Closed-walk bounds for the Γ-matrix Kitaev model on the square-kagome lattice with the diagonals of its squares, K = (3, 2, 2)

Spins 3/2, each with five anticommuting Hermitian matrices Γ that square to 1, sit on the infinite square-kagome lattice with the diagonals of its squares. Its 2D cell has six sites (A1 to A4, B1, B2), and B2(−1,0) is B2 shifted by (−1,0) cells. Each cell's 14 bonds form three symmetry classes:
class 1, K₁ = 3: A1–B1, A1–B2(−1,0), A2–B1(0,−1), A2–B2, A3–B1(0,−1), A3–B2(−1,0), A4–B1, A4–B2 (making a connected net)
class 2, K₂ = 2: A1–A3, A1–A4, A2–A3, A2–A4 (making squares)
class 3, K₃ = 2: A1–A2, A3–A4 (diagonals, making dimers)
A site uses a different Γ for each of its bonds in H = Σ K ΓᵢΓⱼ. Bound the ground-state energy per site, e, without assuming a flux sector.

Bounds are rounded outwards (lower ones down, upper ones up), and any percentage after “over” down. Gaps come from the printed bounds.

Kitaev's mapping turns H into free Majorana fermions with conserved bond signs uᵢⱼ = −uⱼᵢ = ±1. For the best signs, e = −⟨|ε|⟩/2, averaged over the eigenvalues ε of Mᵢⱼ = iKuᵢⱼ. Row sums show |ε| ≤ 12. The moments μₙ = ⟨εⁿ⟩ count closed walks, and odd loops cancel against their reverses. Let w₁, w₂, w₃, w₄, w₅, w₆ be the mean product of iu around these loops, from −1 (π flux) to 1:
w₁: A1–A3–A4–B1, eight squares a cell
w₂: A1–A2–A4–A3, two squares a cell
w₃: A1–A3–A2–A4, one square a cell
w₄: A1–A3–A2–B2–A4–B1, four hexagons a cell
w₅: A1–A2–B1(0,−1)–A3–A4–B1, two hexagons a cell
w₆: A1–A3–B1(0,−1)–A2–A4–B1, two hexagons a cell
With ΣK² = 30 at A1 and 36 at B1,
  μ₂ = 32
  μ₄ = 1816 + 384w₁ + (128/3)w₂ + (64/3)w₃
  μ₆ = 120528 + 55296w₁ + 6144w₂ + 3072w₃ + 2592w₄ + 1296w₅ + 1296w₆
  μ₈ = 8646248 + 6194688w₁ + (2117632/3)w₂ + (1017344/3)w₃ + 483840w₄ + 255744w₅ + 255744w₆ + 173232v
where −1 ≤ v ≤ 1 averages the 22 further loops a cell that 8 steps can trace.

Cauchy–Schwarz gives e ≥ −√μ₂/2 ≥ −2.8285. An even polynomial that touches t = |ε| from above at 7/2 and 7 uses more:
  1294139 + 180075t² − 2352t⁴ + 16t⁶ − 907578t = (2t − 7)²(t − 7)²(539 + 84t + 4t²) ≥ 0.
Averaging gives 907578⟨|ε|⟩ ≤ 4713755 − 18432w₁ − 2048w₂ − 1024w₃ + 41472w₄ + 20736w₅ + 20736w₆, which is at most 4818203, at w₁ = −1, w₂ = −1, w₃ = −1, w₄ = 1, w₅ = 1 and w₆ = 1. So e ≥ −4818203/1815156 > −2.6545.

For a trial sector, take u = 1 along each bond as listed, but −1 on A3–B1(0,−1) and A1–A4, repeated in every cell. Then w₁ = −1, w₂ = 1, w₃ = −1, w₄ = 1, w₅ = 1 and w₆ = 1, and this sector has μ₄ = 4360/3 and μ₆ = 73488. Hölder's inequality gives e ≤ −√(μ₂³/μ₄)/2 ≤ −2.3741, and polynomials under |ε| of degree 8, 12 and 60 give −2.5266, −2.5886 and −2.6210. An uncertified band sum is −2.6211.

Any even polynomial above |ε| on [0, 12] bounds e from below once every loop is given its worst flux. A linear program picks one of each degree, and Sturm's theorem checks it. The last two columns describe the uncertified optimum, and like the gap they use the loop relations.
degree | loop types | e ≥ | with loop relations | relative gap to −2.6210 | touches at t | w₁, w₂, w₃, w₄
2 | 0 | −2.8285 | −2.8285 | 7.9% | 5.7 | –
4 | 3 | −2.7777 | −2.7644 | 5.5% | 5.3, 12.0 | −1, 1, −1
6 | 6 | −2.6510 | −2.6505 | 1.1% | 3.3, 7.2 | −1, 1, −1, 1
8 | 12 | −2.6510 | −2.6439 | 0.87% | 3.1, 7.1, 12.0 | −1, 1, −1, 1
10 | 42 | −2.6510 | −2.6279 | 0.26% | 2.6, 6.2, 7.9 | −0.99, 1, −1, 1
12 | 299 | −2.6510 | −2.6266 | 0.21% | 2.5, 5.9, 7.6, 12.0 | −1, 1, −1, 1
Two loops of type 1 merge into one of type 2, whose sign is their product. That relation requires −2w₁ − w₂ ≤ 1. Without the relations, the optimum at degree 4 has w₁ = −1 and w₂ = −1, which makes the left side 3.

The best lower bound is the table's entry for degree 12 with loop relations, from a separate polynomial that isn't printed. So −2.6266 ≤ e ≤ −2.6210. At degree 12 with the loop relations, w₁ ≥ −0.91 would force e ≥ −2.6204, so over 95% of those squares have π flux; and w₂ ≤ 0.83 would force e ≥ −2.6208, so over 91% of those squares have zero flux; and w₃ ≥ −0.78 would force e ≥ −2.6206, so over 89% of those squares have π flux. Only w₁, w₂ and w₃ were tested in this way.